Raising a lower bound with T1 and T2 operators, a few at a time: H₅⁻ on a cubic lattice with spacing 1.80 Å

H₅⁻, on the sites (0,0,0), (0,1,0), (0,1,1), (0,2,0), (1,1,0) of a cubic lattice with spacing 1.80 Å. We keep all 6 electrons, in 5 localized RHF/6-31G orbitals. Filled in the mean field: 1 = σ(H1–H2), 2 = σ(H2–H4), 3 = s(H3) − s(H5). Empty: 4 = s(H1) − s(H3) + s(H4) − s(H5), 5 = σ*(H1–H2–H4).

Let a_p and b_p remove an up and a down electron from orbital p, and E_pq = a_p†a_q + b_p†b_q. Then H = Σ h_pq E_pq + ½ Σ (pq|rs) (E_pq E_rs − δ_qr E_ps) is defined by these rounded integrals, with h_pq = h_qp and (pq|rs) = (qp|rs) = (rs|pq). Any others are set to zero. That can drop small repulsion integrals. With that and the rounding, this H is only a model of the active space. Energies are in millihartree.
h11 = −1470, h22 = −1470, h33 = −1354, h44 = −1334, h55 = −1373, h12 = −142, h14 = 26, h15 = 99, h24 = 26, h25 = 99, h45 = 23
(11|11) = 399, (11|22) = 239, (11|33) = 244, (11|44) = 291, (11|55) = 341, (22|22) = 399, (22|33) = 244, (22|44) = 291, (22|55) = 341, (33|33) = 388, (33|44) = 325, (33|55) = 279, (44|44) = 332, (44|55) = 299, (55|55) = 483
(12|12) = 31, (13|13) = 28, (14|14) = 80, (15|15) = 77, (23|23) = 28, (24|24) = 80, (25|25) = 77, (34|34) = 121, (35|35) = 35, (45|45) = 52
(11|14) = 83, (11|15) = 22, (11|24) = −39, (11|25) = −63, (11|45) = 29, (22|14) = −39, (22|15) = −63, (22|24) = 83, (22|25) = 22, (22|45) = 29, (33|12) = 42, (33|14) = −54, (33|15) = 4, (33|24) = −54, (33|25) = 4, (33|45) = −67, (44|12) = 6, (44|14) = −12, (44|15) = 11, (44|24) = −12, (44|25) = 11, (44|45) = −11, (55|12) = 45, (55|14) = 7, (55|15) = −89, (55|24) = 7, (55|25) = −89
(12|14) = −22, (12|15) = −27, (12|24) = −22, (12|25) = −27, (12|45) = −31, (13|23) = 27, (13|34) = −56, (13|35) = 28, (14|15) = 36, (14|24) = −21, (14|25) = −36, (14|45) = 37, (15|24) = −36, (15|25) = 23, (15|45) = 7, (23|34) = −56, (23|35) = 28, (24|25) = 36, (24|45) = 37, (25|45) = 7, (34|35) = −63

E₀ is the lowest energy of this finite-basis H for 6 electrons with total spin 0. ⟨H⟩ is linear in the moments γ_pq = ⟨E_pq⟩ and Γ(pq|rs) = ⟨E_pq E_rs⟩ − δ_qr γ_ps, the spin-free one- and two-electron reduced density matrices (RDMs). As H is real, we can take the state to be real, with γ_pq = γ_qp and Γ(pq|rs) = Γ(rs|pq) = Γ(qp|sr). Minimizing ⟨H⟩ over all values of the moments that meet a chosen set of necessary conditions is a semidefinite program, and gives a lower bound (the variational 2-RDM method, or bootstrap).

Our operators are the excitations E_pq, the triplet excitations M_pq = √6 b_p†a_q, the singlet pairs S_pq = b_q a_p + b_p a_q, the triplet pairs T_pq = √6 a_q a_p, the hole pairs S† and T†, and c_p = √2 a_p and c†. The square roots only clear fractions. Averaging a state over all directions of its spin leaves γ and Γ unchanged, so we always do so, for trial states too. Then γ and Γ determine the averages of our operators' products, through ⟨a_p†a_q⟩ = γ_pq/2, ⟨a_p†b_r†b_s a_q⟩ = [2Γ(pq|rs) + Γ(ps|rq)]/6 and ⟨a_p†a_r†a_s a_q⟩ = [Γ(pq|rs) − Γ(ps|rq)]/6, and the same with a and b exchanged.

The N-representability conditions that we impose are:
- Sum rules, two for the number of electrons and one for the total spin: Σ γ_pp = 6, Σ_r Γ(pq|rr) = 5γ_pq and Σ_r Γ(pr|rq) = −γ_pq.
- The square O†O has ⟨O†O⟩ ≥ 0 for every real combination O of the operators in a chosen basis, so that their moment matrix ⟨A†B⟩ is positive semidefinite. It has a block for each type of operator, and the constant 1 counts as type E. Complete blocks give the P (S, T), Q (S†, T†) and G (E, M) conditions.

For a cubic operator O, the three-body terms cancel in the anticommutator {O†, O} = O†O + OO†, which we take as its square. So ⟨{O†, O}⟩ ≥ 0 is one more condition on the same moments (Erdahl). Cubic operators in the basis get blocks of their own, with entries ⟨{A†, B}⟩. The blocks Ec and Ma hold the products E_pq c_r (spin 1/2) and M_pq a_r (spin 3/2), and if complete they give the T2 condition. Sc and Ta hold S_pq c_r (spin 1/2) and T_pq a_r (spin 3/2), and give T1. Not all are independent, as S_pq c_r + S_qr c_p + S_rp c_q = 0. As in the T2′ condition, block Ec can also take linear operators L′ and L″, through ⟨(O + L′)†(O + L′) + (O + L″)(O + L″)†⟩ ≥ 0.

This H is small enough to diagonalize, so we do that first. To make a trial state, we take the main kets of the exact lowest state, and optimize and round their amplitudes. This trial state, which we don't normalize, gives an upper bound. In its kets, pq creates the singlet pair a_p†b_q† + a_q†b_p†, and pp creates a_p†b_p†.
ψ = 200|11 22 33⟩ − 104|11 22 44⟩ + 49|11 22 45⟩ − 26|11 33 44⟩ − 26|12 33 44⟩ − 26|22 33 44⟩ − 23|11 33 55⟩ − 23|22 33 55⟩ − 20|11 33 45⟩ − 20|22 33 45⟩ + 19|11 44 55⟩ − 19|12 33 45⟩ + 19|22 44 55⟩ − 14|11 25 33⟩ − 14|15 22 33⟩ − 11|11 22 55⟩ + 8|33 44 55⟩ − 7|11 24 55⟩ − 7|14 22 55⟩ + 6|11 24 33⟩ + 6|11 25 44⟩ + 6|14 22 33⟩ + 6|15 22 44⟩ + 5|12 33 55⟩ + 5|12 44 55⟩ + 5|15 33 44⟩ + 5|25 33 44⟩ + 3|14 33 55⟩ + 3|24 33 55⟩
Its energy is U ≈ −4837.586, and its correlation energy, counted from its first ket, is 170. The orbitals hold 1.87, 1.87, 1.48, 0.58 and 0.21 electrons, each rounded separately. By the gap we mean U minus the lower bound, and by a gain or loss a rise or fall of the lower bound. We also use E₀ to judge our progress and decide when to stop.

We start with every linear and quadratic operator in the basis. The bound is then −4846.10.

At each step we look for single operators or small groups that would rule out the current minimizer, and shortlist them, mainly by cheap estimates that use ψ. We try each candidate by solving again, and keep the one that raises the bound most per operator. Those that we show or work through are picked afterwards: the winner, and a sample that favours large gains and violations. Choices are made before rounding, and ties or very near ties are broken arbitrarily. Gains, losses and computed bounds follow from the rounded gaps, so a very small gain or loss shows as zero. Moments, matrix entries, weights and other diagnostics are each rounded from unrounded values, so they can disagree in the last digits, or show as zero when small. Numbers are computed in floating point unless they are called proved. Proved bounds are rounded outwards, and the windows between them come from the printed numbers, as do percentages. By the minimizer we mean the optimal moments, taken near their analytic centre if they aren't unique.

The dual solution is a certificate: it writes ⟨H⟩ as the bound plus nonnegative terms, such as weighted squares. A term's slack is its value in ψ, so the slacks add up to the gap and show where the bound, or ψ, falls short. In a tight certificate, an operator's square can therefore have a large weight only if the operator nearly annihilates ψ. A certificate's split into squares isn't unique, so squares that we quote in different places can come from different splits.

Step 1. The gap is 8.51. We try 17 candidates, and show 7.
Terms with most slack, taking at most one from each block: the square of S55 + 0.54 S45 + 0.31 S44 + 0.19 S11 + … with weight 30 has 1.0; the square of M45 − 0.62 M12 − 0.62 M21 − 0.6 M14 + … with weight 6.3 has 0.9; the square of E15 − E25 + 0.94 E14 − 0.94 E24 + … with weight 7.1 has 0.8.
The off-diagonal moments that lower the minimizer's energy most, relative to ψ, are Γ(13|34) = 0.01 (−0.04 in ψ; coefficient −112 in ⟨H⟩, counting every term with this moment), Γ(23|34) = 0.01 (−0.04 in ψ; coefficient −112 in ⟨H⟩), Γ(15|55) = 0.048 (0.030 in ψ; coefficient −178 in ⟨H⟩) and Γ(25|55) = 0.048 (0.030 in ψ; coefficient −178 in ⟨H⟩).
Gains from some candidates: M12a5 and M21a5 → 0.03; M31a3 and M33a4 → 0.19; M32a3 and M33a4 → 0.19; M33a4 → 0.04; M33a4 and M33a5 → 0.41; M33a4 and M44a5 → 0.20; M43a4, M43a5 and M53a4 → 0.03.
A larger group can help where its members can't. So when progress is slow, we may also add many of a block's operators at once, and repeatedly drop those that the certificate needs least. Of the groups along the way that are small enough for one step (never over 14) and keep over 15% of the gain that the pruning starts with, we take the one that gains most per operator. Blocks that are hardly violated or lack fewer than four operators are left out. A dash means that the operators added gain too little to be worth pruning, or that pruning left no such group. In block Ec the pruning starts from only 64 of the missing operators.
block | lowest eigenvalue if complete | missing operators | gain from all | group left by pruning | its gain | per operator
Ec | −0.17 | 135 | 8.44 | – | – | –
Ma | −0.18 | 50 | 7.32 | M11a2, M12a4, M12a5, M21a2, M21a4, M21a5, M24a5, M33a4, M41a5, M44a5, M51a5, M52a4, M52a5, M54a5 | 4.33 | 0.31
Sc | −0.16 | 50 | 5.62 | S11c2, S11c4, S11c5, S15c2, S22c1, S22c4, S22c5, S25c1, S33c1, S33c2, S44c1, S44c2, S55c1, S55c2 | 1.58 | 0.11
We keep M11a2, M12a4, M12a5, M21a2, M21a4, M21a5, M24a5, M33a4, M41a5, M44a5, M51a5, M52a4, M52a5 and M54a5.

If a square averages to −v at the minimizer, forcing it up to zero should raise the bound by about kv²/2, where k is its stiffness. A new operator often gains more than that, since it allows other squares too. One extra solve gives the stiffness of every square: 1/k = gᵀ(∇²Φ)⁻¹g, where g is the gradient of that average with respect to the independent moments, and Φ = −μ Σ log det is the interior-point solver's barrier, summed over the blocks and scalar inequalities, at the central path's point with μ = gap/200.

Step 2. The gap is 4.18. We try 23 candidates, and show 9.
Terms with most slack: the square of S55 − 0.24 S15 − 0.24 S25 + 0.19 S44 + … with weight 48 has 0.8; the square of M21a4 − 0.97 M52a5 + 0.96 M54a5 + 0.93 M12a4 + … with weight 6.4 has 0.5.
(a) The minimizer has Γ(14|54) = −0.011 (0.005 in ψ; coefficient 74 in ⟨H⟩) and Γ(44|55) = 0.213 (0.187 in ψ). For A = M54a5, B = M41a5, C = M14a5 and D = M52a4,
⟨{A†, A}⟩ = 3γ55 − Γ(44|55) − 2Γ(45|54) − 3Γ(55|55) = 0.0811
⟨{A†, B}⟩ = −3Γ(14|54) = 0.0322, ⟨{B†, B}⟩ = 3γ44 − 2Γ(11|44) + Γ(11|55) − Γ(14|41) − Γ(15|51) − 2Γ(44|55) − Γ(45|54) = 0.213
⟨{A†, C}⟩ = 3γ15 − Γ(14|45) − 2Γ(15|44) − 3Γ(15|55) = −0.331, ⟨{B†, C}⟩ = −3Γ(14|14) = 0.540, ⟨{C†, C}⟩ = 3γ11 − 2Γ(11|44) − 2Γ(11|55) − Γ(14|41) − Γ(15|51) + Γ(44|55) − Γ(45|54) = 3.72
⟨{A†, D}⟩ = Γ(24|45) − Γ(25|44) + 3Γ(25|55) = 0.127, ⟨{B†, D}⟩ = 0, ⟨{C†, D}⟩ = 3Γ(15|25) = −0.10, ⟨{D†, D}⟩ = 3γ55 + Γ(22|44) − 2Γ(22|55) − Γ(24|42) − Γ(25|52) − 2Γ(44|55) − Γ(45|54) = 1.22
So O = A − 0.6B + 0.17C − 0.1D has ⟨{O†, O}⟩ = −0.0059, against 0.041 in ψ.
Adding M14a5 would give the enlarged matrix the lowest eigenvalue −0.028, whose eigenvector's square has stiffness 340, which suggests a gain of 0.13. It gains 0.38.
(b) The minimizer has Γ(24|54) = −0.012 (0.005 in ψ; coefficient 74 in ⟨H⟩) and Γ(44|55) = 0.213 (0.187 in ψ). For A = M54a5, B = M42a5 and C = M24a5,
⟨{A†, A}⟩ = 3γ55 − Γ(44|55) − 2Γ(45|54) − 3Γ(55|55) = 0.081
⟨{A†, B}⟩ = −3Γ(24|54) = 0.0361, ⟨{B†, B}⟩ = 3γ44 − 2Γ(22|44) + Γ(22|55) − Γ(24|42) − Γ(25|52) − 2Γ(44|55) − Γ(45|54) = 0.200
⟨{A†, C}⟩ = 3γ25 − Γ(24|45) − 2Γ(25|44) − 3Γ(25|55) = −0.315, ⟨{B†, C}⟩ = −3Γ(24|24) = 0.571, ⟨{C†, C}⟩ = 3γ22 − 2Γ(22|44) − 2Γ(22|55) − Γ(24|42) − Γ(25|52) + Γ(44|55) − Γ(45|54) = 3.70
So O = A − 0.7B + 0.2C has ⟨{O†, O}⟩ = −0.0094, against 0.066 in ψ.
Adding M42a5 would give eigenvalue −0.039 and stiffness 200, so we expect 0.15. It gains 0.32.
Gains from other candidates: M11a4 → 0.15; M11a5 → 0.27; M22a4 → 0.15; M22a4, M42a5 and M51a4 → 0.51; M32a3 → 0.23; M33a5 → 0.16; M41a2 → 0.22.
We keep M14a5. To see why M54a5 and M14a5 go together, note that (M54a5)†|15 22 33⟩ = (M14a5)†|11 22 33⟩. These kets have amplitudes −14 and 200 in ψ, so they cancel in the adjoint of M54a5 + 0.07 M14a5. Its square averages to 0.028 in ψ, against 0.048 for M54a5 alone.

Step 3. The gap is 3.80. We try 22 candidates, and show 10.
The minimizer has Γ(23|34) = −0.008 (−0.043 in ψ; coefficient −112 in ⟨H⟩) and γ33 = 1.467 (1.480 in ψ). For A = M33a4, B = M44a5, C = M32a3 and D = M52a5,
⟨{A†, A}⟩ = 3γ33 − 3Γ(33|33) − Γ(33|44) − 2Γ(34|43) = 0.0405
⟨{A†, B}⟩ = Γ(33|45) + 2Γ(34|53) = 0.0312, ⟨{B†, B}⟩ = 3γ44 − 3Γ(44|44) − Γ(44|55) − 2Γ(45|54) = 0.0456
⟨{A†, C}⟩ = 2Γ(23|34) + Γ(24|33) = 0.0332, ⟨{B†, C}⟩ = 0, ⟨{C†, C}⟩ = 3γ33 − Γ(22|33) − 2Γ(23|32) − 3Γ(33|33) = 0.0631
⟨{A†, D}⟩ = 0, ⟨{B†, D}⟩ = −2Γ(24|45) − Γ(25|44) = 0.061, ⟨{C†, D}⟩ = −Γ(33|55) − 2Γ(35|53) = −0.006, ⟨{D†, D}⟩ = 3γ55 − Γ(22|55) − 2Γ(25|52) − 3Γ(55|55) = 0.41
So O = A − 0.8B − 0.5C + 0.1D has ⟨{O†, O}⟩ = −0.0027, against 0.0081 in ψ.
Adding M32a3 would give eigenvalue −0.0089 and stiffness 1300, so we expect 0.05. It gains 0.16.
Other candidates:
add | lowest eigenvector of the enlarged matrix | eigenvalue −v | eigenvector's square in ψ | k | kv²/2 | gain
M11a5 | 0.6 M21a4 + 0.5 M11a5 + 0.3 M12a4 − 0.3 M52a5 + … | −0.017 | 0.013 | 450 | 0.07 | 0.15
M22a5 | 0.5 M22a5 − 0.4 M21a4 + 0.4 M52a5 − 0.3 M44a5 + … | −0.017 | 0.012 | 650 | 0.09 | 0.19
M34a5, M43a4, M53a4 | 0.8 M43a4 + 0.5 M53a4 − 0.2 M34a5 | −0.046 | 0.036 | 300 | 0.32 | 0.27
M41a2 | 0.5 M21a4 − 0.5 M12a5 − 0.3 M52a5 − 0.1 M41a2 + … | −0.014 | 0.014 | 690 | 0.07 | 0.16
M41a4 | 0.6 M33a4 − 0.5 M44a5 + 0.3 M41a4 + 0.3 M51a5 + … | −0.0054 | 0.0024 | 3400 | 0.05 | 0.09
M42a4 | 0.6 M33a4 − 0.5 M44a5 + 0.4 M52a5 + 0.3 M42a4 + … | −0.0071 | 0.00092 | 3000 | 0.08 | 0.16
M42a5 | 0.5 M54a5 − 0.5 M42a5 − 0.4 M33a4 + 0.4 M44a5 + … | −0.012 | 0.0062 | 470 | 0.03 | 0.08
M42a5, M51a2, M51a4 | 0.6 M54a5 − 0.5 M42a5 − 0.4 M51a5 + 0.3 M21a4 + … | −0.033 | 0.013 | 290 | 0.16 | 0.40
M51a4 | 0.6 M54a5 − 0.4 M44a5 − 0.3 M51a5 − 0.2 M51a4 + … | −0.017 | 0.0035 | 350 | 0.05 | 0.18
We keep M22a5, which takes two electrons from σ(H2–H4) and σ*(H1–H2–H4) and puts one into σ(H2–H4).

Step 4. The gap is 3.61. We try 21 candidates, and show 8.
Slack in each block or other part of the certificate, leaving out any that rounds to zero: E 0.52, M 0.05, S 1.49, S† 0.97, T† 0.25, Ma 0.33.
The minimizer has Γ(33|45) = 0.179 (0.158 in ψ; coefficient −134 in ⟨H⟩) and Γ(44|44) = 0.468 (0.450 in ψ). For A = M43a4, B = M53a4 and C = M34a5,
⟨{A†, A}⟩ = 3γ44 − Γ(33|44) − 2Γ(34|43) − 3Γ(44|44) = 0.375
⟨{A†, B}⟩ = 3γ45 − 2Γ(33|45) − Γ(34|53) − 3Γ(44|45) = −0.257, ⟨{B†, B}⟩ = 3γ55 + Γ(33|44) − 2Γ(33|55) − Γ(34|43) − Γ(35|53) − 2Γ(44|55) − Γ(45|54) = 0.25
⟨{A†, C}⟩ = 3Γ(34|35) = 1.06, ⟨{B†, C}⟩ = 3Γ(35|35) = −0.25, ⟨{C†, C}⟩ = 3γ33 − 2Γ(33|44) − 2Γ(33|55) − Γ(34|43) − Γ(35|53) + Γ(44|55) − Γ(45|54) = 3.70
So O = A + 0.7B − 0.2C has ⟨{O†, O}⟩ = −0.068, against 0.049 in ψ.
Adding M34a5, M43a4 and M53a4 would give eigenvalue −0.047 and stiffness 330, so we expect 0.36. They gain 0.31, though none of them helps alone.
Other candidates:
add | eigenvector | −v | in ψ | k | kv²/2 | gain
M11a4 | 0.6 M54a5 + 0.5 M12a5 + 0.4 M21a5 − 0.2 M11a4 + … | −0.0023 | 0.0046 | 4800 | 0.01 | 0.04
M32a3 | 0.6 M33a4 − 0.5 M44a5 − 0.4 M32a3 + 0.3 M12a5 + … | −0.0082 | 0.0010 | 2100 | 0.07 | 0.18
M33a5 | 0.7 M44a5 + 0.5 M33a5 + 0.3 M54a5 − 0.2 M12a4 + … | −0.0076 | 0.0022 | 1400 | 0.04 | 0.11
M41a2 | 0.5 M12a5 − 0.5 M22a5 − 0.4 M12a4 + 0.1 M41a2 + … | −0.012 | 0.013 | 410 | 0.03 | 0.05
M41a4 | 0.6 M33a4 − 0.4 M44a5 + 0.4 M21a2 + 0.3 M41a4 + … | −0.0066 | 0.0020 | 3000 | 0.07 | 0.10
M42a4 | 0.5 M33a4 − 0.5 M44a5 + 0.3 M52a5 + 0.3 M42a4 + … | −0.0073 | 0.00058 | 3500 | 0.09 | 0.18
M51a2 | 0.5 M12a4 − 0.4 M41a5 + 0.4 M54a5 + 0.08 M51a2 + … | −0.0081 | 0.0094 | 1300 | 0.04 | 0.11
We keep M32a3, which takes two electrons from σ(H2–H4) and s(H3) − s(H5) and puts one into s(H3) − s(H5).

Step 5. The gap is 3.43. We try 15 candidates, and show 5.
Gains from some candidates: M13a5, M23a5, M34a5, M43a4 and M53a4 → 0.59; M23a5, M34a5, M43a4 and M53a4 → 0.39; M31a5, M32a5, M41a3 and M42a3 → 0.39; M31a5, M32a5, M41a3, M42a3 and M53a5 → 0.56; M51a4 → 0.12.
We again add many operators at once and prune them. In block Ec the pruning starts from only 64 of the missing operators.
block | lowest eigenvalue if complete | missing operators | gain from all | group left by pruning | its gain | per operator
Ec | −0.090 | 135 | 3.36 | – | – | –
Ma | −0.11 | 33 | 2.24 | M11a5, M13a5, M23a5, M34a5, M43a4, M51a4, M53a4 | 1.17 | 0.17
Sc | −0.12 | 50 | 2.50 | S11c2, S11c4, S15c2, S22c1, S25c1, S33c1, S33c2, S33c5, S44c2, S44c5, S45c1, S55c1, S55c2, S55c4 | 0.96 | 0.069
We keep M11a5, M13a5, M23a5, M34a5, M43a4, M51a4 and M53a4.

Step 6. The gap is 2.258. We try 29 candidates, and show 9.
Slack by part: E 0.07, S 0.95, S† 0.42, T† 0.06, Ma 0.76.
Terms with most slack: the square of S55 − 0.26 S25 − 0.23 S15 + 0.17 S44 + … with weight 60 has 0.9; the square of M43a4 + 0.61 M53a4 − 0.23 M34a5 − 0.1 M23a5 + … with weight 17 has 0.5; the square of S33† − 0.79 S14† − 0.66 S45† − 0.61 S24† + … with weight 44 has 0.27.
Off the diagonal, the energy is lowered most by Γ(24|42) = −0.511 (−0.489 in ψ; coefficient 80 in ⟨H⟩), Γ(14|41) = −0.508 (−0.489 in ψ; coefficient 80 in ⟨H⟩), Γ(25|55) = 0.039 (0.030 in ψ; coefficient −178 in ⟨H⟩) and Γ(22|45) = −0.293 (−0.267 in ψ; coefficient 58 in ⟨H⟩).
add | eigenvector | −v | in ψ | k | kv²/2 | gain
M21a3 | 0.8 M43a4 + 0.5 M53a4 − 0.2 M34a5 − 0.06 M21a3 + … | −0.00092 | 0.020 | 34000 | 0.014 | 0.021
M31a3 | 0.5 M52a5 − 0.4 M51a5 − 0.4 M31a3 − 0.3 M21a2 + … | −0.0080 | 0.0013 | 4000 | 0.13 | 0.147
M41a2 | 0.6 M12a5 − 0.4 M22a5 + 0.4 M44a5 + 0.1 M41a2 + … | −0.0074 | 0.010 | 400 | 0.011 | 0.023
M41a2, M42a5, M51a2 | 0.5 M12a5 − 0.4 M54a5 − 0.3 M22a5 + 0.3 M42a5 + … | −0.022 | 0.0026 | 270 | 0.065 | 0.184
M41a4 | 0.6 M52a5 + 0.5 M41a4 − 0.3 M51a4 + 0.3 M32a3 + … | −0.012 | 0.0020 | 1400 | 0.10 | 0.147
M42a3 | 0.8 M43a4 + 0.5 M53a4 − 0.2 M34a5 + 0.04 M42a3 + … | −0.0044 | 0.017 | 8400 | 0.081 | 0.085
M42a5 | 0.7 M54a5 − 0.4 M42a5 − 0.3 M41a5 − 0.2 M52a5 + … | −0.014 | 0.0021 | 490 | 0.048 | 0.105
M51a3, M52a3, M53a5 | 0.6 M53a5 − 0.6 M53a4 − 0.4 M43a4 + 0.2 M34a5 + … | −0.022 | 0.011 | 560 | 0.14 | 0.160
M53a5 | 0.7 M43a4 + 0.6 M53a4 − 0.3 M53a5 − 0.2 M34a5 + … | −0.0037 | 0.025 | 3100 | 0.021 | 0.038
We keep M31a3, which takes two electrons from σ(H1–H2) and s(H3) − s(H5) and puts one into s(H3) − s(H5). The new certificate has M31a3 in the square of M52a5 − 0.86 M21a2 − 0.86 M31a3 − 0.79 M51a5 + …, with weight 8.5.

Step 7. The gap is 2.111. We try 26 candidates, and show 10.
add | eigenvector | −v | in ψ | k | kv²/2 | gain
M11a4 | 0.5 M54a5 − 0.4 M51a5 + 0.3 M52a5 + 0.2 M11a4 + … | −0.00085 | 0.0041 | 7600 | 0.003 | 0.011
M13a4 | 0.8 M43a4 + 0.5 M53a4 − 0.2 M34a5 + 0.1 M13a4 + … | −0.0033 | 0.019 | 3300 | 0.018 | 0.032
M23a4 | 0.8 M43a4 + 0.5 M53a4 − 0.2 M34a5 + 0.1 M23a4 + … | −0.0027 | 0.019 | 4000 | 0.015 | 0.027
M41a3 | 0.8 M43a4 + 0.5 M53a4 − 0.2 M34a5 + 0.03 M41a3 + … | −0.0043 | 0.017 | 8200 | 0.076 | 0.082
M42a3 | 0.8 M43a4 + 0.5 M53a4 − 0.2 M34a5 + 0.04 M42a3 + … | −0.0050 | 0.017 | 7300 | 0.091 | 0.095
M42a5 | 0.6 M54a5 − 0.4 M44a5 − 0.4 M42a5 − 0.3 M41a5 + … | −0.012 | 0.0023 | 430 | 0.031 | 0.081
M51a2 | 0.5 M51a5 + 0.5 M12a4 − 0.4 M52a5 + 0.1 M51a2 + … | −0.0056 | 0.0041 | 660 | 0.010 | 0.039
M51a3, M52a3, M53a5 | 0.7 M53a5 − 0.6 M53a4 − 0.4 M43a4 + 0.2 M34a5 + … | −0.034 | 0.0086 | 560 | 0.32 | 0.299
M52a3, M53a5 | 0.6 M53a4 − 0.6 M53a5 + 0.5 M43a4 − 0.2 M34a5 + … | −0.020 | 0.021 | 650 | 0.13 | 0.179
M53a5 | 0.7 M43a4 + 0.6 M53a4 − 0.4 M53a5 − 0.2 M34a5 + … | −0.0084 | 0.027 | 1600 | 0.056 | 0.090
We keep M51a3, M52a3 and M53a5. The new certificate has M51a3 in the square of M43a4 + 0.98 M53a4 − 0.58 M53a5 + 0.07 M51a3 + …, with weight 7.8.

Step 8. The gap is 1.812. We try 22 candidates, and show 9.
The minimizer has Γ(14|42) = −0.053 (−0.065 in ψ; coefficient −42 in ⟨H⟩) and Γ(13|31) = −1.32 (−1.36 in ψ; coefficient 28 in ⟨H⟩). For A = M12a3, B = M21a3, C = M43a4 and D = M53a5,
⟨{A†, A}⟩ = 3γ11 − 2Γ(11|22) − 2Γ(11|33) − Γ(12|21) − Γ(13|31) + Γ(22|33) − Γ(23|32) = 0.255
⟨{A†, B}⟩ = −3Γ(12|12) = −0.225, ⟨{B†, B}⟩ = 3γ22 − 2Γ(11|22) + Γ(11|33) − Γ(12|21) − Γ(13|31) − 2Γ(22|33) − Γ(23|32) = 0.252
⟨{A†, C}⟩ = Γ(12|44) + 2Γ(14|42) = 0.015, ⟨{B†, C}⟩ = Γ(12|44) + 2Γ(14|42) = 0.015, ⟨{C†, C}⟩ = 3γ44 − Γ(33|44) − 2Γ(34|43) − 3Γ(44|44) = 0.386
⟨{A†, D}⟩ = Γ(12|55) + 2Γ(15|52) = 0.028, ⟨{B†, D}⟩ = Γ(12|55) + 2Γ(15|52) = 0.028, ⟨{C†, D}⟩ = −Γ(44|55) − 2Γ(45|54) = −0.374, ⟨{D†, D}⟩ = 3γ55 − Γ(33|55) − 2Γ(35|53) − 3Γ(55|55) = 0.430
So O = A + B − C − 0.9D has ⟨{O†, O}⟩ = −0.043, against 0.0041 in ψ.
Adding M12a3 and M21a3 would give eigenvalue −0.020 and stiffness 1500, so we expect 0.30. They gain 0.293, and separately they gain 0.009 and 0.019.
Other candidates:
add | eigenvector | −v | in ψ | k | kv²/2 | gain
M12a3, M21a3, M22a3 | 0.6 M43a4 − 0.5 M21a3 − 0.4 M12a3 + 0.4 M53a4 + … | −0.022 | 0.0035 | 1000 | 0.24 | 0.294
M31a4 | 0.7 M43a4 + 0.6 M53a4 − 0.3 M53a5 + 0.03 M31a4 + … | −0.0013 | 0.010 | 22000 | 0.019 | 0.021
M31a5, M32a5 | 0.7 M43a4 + 0.6 M53a4 − 0.3 M53a5 − 0.2 M34a5 + … | −0.011 | 0.0093 | 3400 | 0.21 | 0.175
M32a5 | 0.7 M43a4 + 0.6 M53a4 − 0.3 M53a5 − 0.09 M32a5 + … | −0.0033 | 0.011 | 13000 | 0.071 | 0.055
M32a5, M41a3 | 0.7 M43a4 + 0.6 M53a4 − 0.3 M53a5 − 0.2 M34a5 + … | −0.0056 | 0.0091 | 8700 | 0.14 | 0.095
M41a2 | 0.6 M12a5 − 0.5 M21a4 − 0.4 M12a4 + 0.1 M41a2 + … | −0.0070 | 0.0049 | 650 | 0.016 | 0.035
M41a3 | 0.7 M43a4 + 0.6 M53a4 − 0.3 M53a5 + 0.024 M41a3 + … | −0.0020 | 0.010 | 17000 | 0.034 | 0.033
M42a5 | 0.6 M54a5 − 0.5 M42a5 − 0.3 M44a5 − 0.3 M41a5 + … | −0.020 | 0.0021 | 370 | 0.074 | 0.152
We keep M42a5.

Step 9. The gap is 1.660. We try 19 candidates, and show 8.
Terms with most slack: the square of S55 − 0.22 S15 − 0.22 S25 + 0.18 S44 + … with weight 66 has 0.97; the square of M43a4 + M53a4 − 0.63 M53a5 − 0.36 M34a5 + … with weight 7.8 has 0.22; the square of S33† − 0.7 S14† − 0.7 S24† − 0.63 S45† + … with weight 43 has 0.22.
add | eigenvector | −v | in ψ | k | kv²/2 | gain
M12a3, M21a3 | 0.6 M43a4 − 0.5 M12a3 − 0.5 M21a3 + 0.4 M53a4 + … | −0.020 | 0.0012 | 1600 | 0.32 | 0.254
M31a4 | 0.7 M43a4 + 0.6 M53a4 − 0.3 M53a5 + 0.03 M31a4 + … | −0.0012 | 0.010 | 26000 | 0.019 | 0.020
M31a5 | 0.7 M43a4 + 0.6 M53a4 − 0.3 M53a5 − 0.07 M31a5 + … | −0.0022 | 0.011 | 19000 | 0.046 | 0.037
M31a5, M32a5 | 0.7 M43a4 + 0.6 M53a4 − 0.2 M34a5 − 0.2 M53a5 + … | −0.010 | 0.0089 | 3700 | 0.19 | 0.148
M32a5, M41a3 | 0.7 M43a4 + 0.6 M53a4 − 0.3 M53a5 − 0.2 M34a5 + … | −0.0045 | 0.0090 | 10000 | 0.10 | 0.076
M41a3 | 0.7 M43a4 + 0.6 M53a4 − 0.3 M53a5 + 0.024 M41a3 + … | −0.0020 | 0.010 | 19000 | 0.038 | 0.033
M42a3 | 0.7 M43a4 + 0.6 M53a4 − 0.3 M53a5 + 0.024 M42a3 + … | −0.0020 | 0.010 | 19000 | 0.038 | 0.033
M43a5 | 0.6 M53a4 − 0.6 M53a5 + 0.5 M43a4 − 0.1 M43a5 + … | −0.0018 | 0.012 | 2000 | 0.003 | 0.009
We keep M12a3 and M21a3.

Step 10. The gap is 1.406. We try 20 candidates, and show 6.
Slack by part: S 0.97, S† 0.29, Ma 0.15.
Gains from some candidates: M31a5 and M32a5 → 0.032; M31a5, M32a5 and M42a3 → 0.041; M32a5 → 0.007; M41a2 → 0.021; M43a5 → 0.027; M51a2 → 0.004.
We again add many operators at once and prune them. In block Ec the pruning starts from only 64 of the missing operators.
block | lowest eigenvalue if complete | missing operators | gain from all | group left by pruning | its gain | per operator
Ec | −0.036 | 135 | 1.351 | – | – | –
Ma | −0.017 | 19 | 0.212 | M31a5, M32a5, M41a2, M41a3, M42a3, M51a2 | 0.163 | 0.027
Sc | −0.028 | 50 | 0.904 | S11c2, S11c5, S15c4, S22c1, S25c1, S33c1, S33c2, S33c4, S33c5, S44c2, S44c5, S45c2, S55c1, S55c2 | 0.277 | 0.020
We keep M31a5, M32a5, M41a2, M41a3, M42a3 and M51a2.

With 37 operators added, the bound is −4838.829 and the gap is 1.243. We stop here, after trying two more steps and undoing them, because they gain little per operator. The first one's best candidate, M43a5, would gain only 0.013. Adding many operators at once and pruning them gives no better small group.

To judge what completing one block would gain, we can add up kv²/2 over the negative eigenvectors that it would have at the last minimizer:
block | lowest eigenvalue | Σ kv²/2 | gain
Ec | −0.031 | 0.47 | 1.188
Ma | −0.014 | 0.019 | 0.049
Sc | −0.024 | 0.40 | 0.745
Ta | 0 | 0 | 0.000
Completing every cubic block would leave a gap of 0.039.

The sum-of-squares certificate for the conditions that we chose, rounded to rational numbers and verified in exact arithmetic, proves E₀ ≥ −4838.830. These are some of its main squares:
weight | operator | slack
54 | S33† + 0.55 S15† + 0.52 S25† − 0.5 S24† + … | 0.13
36 | M54a5 − 0.4 M11a5 − 0.4 M22a5 − 0.19 M33a4 + … | 0.02
13 | M43a4 + 0.83 M53a4 − 0.74 M12a3 − 0.74 M21a3 + … | 0.05
12 | M12a4 + 0.98 M21a4 − 0.77 M21a2 + 0.73 M11a2 + … | 0.001
8.7 | M51a5 − 0.95 M52a5 + 0.84 M31a3 − 0.78 M32a3 + … | 0.08
3.4 | M21a5 + 0.75 M12a5 − 0.53 M21a2 + 0.45 M41a5 + … | 0.005

With the trial state, we have proved −4838.830 ≤ E₀ ≤ −4837.586, a window of 1.244, or 0.73% of ψ's correlation energy. Our earlier diagonalization gave E₀ ≈ −4837.620, so the lower bound is off by 1.210 and the upper by 0.034.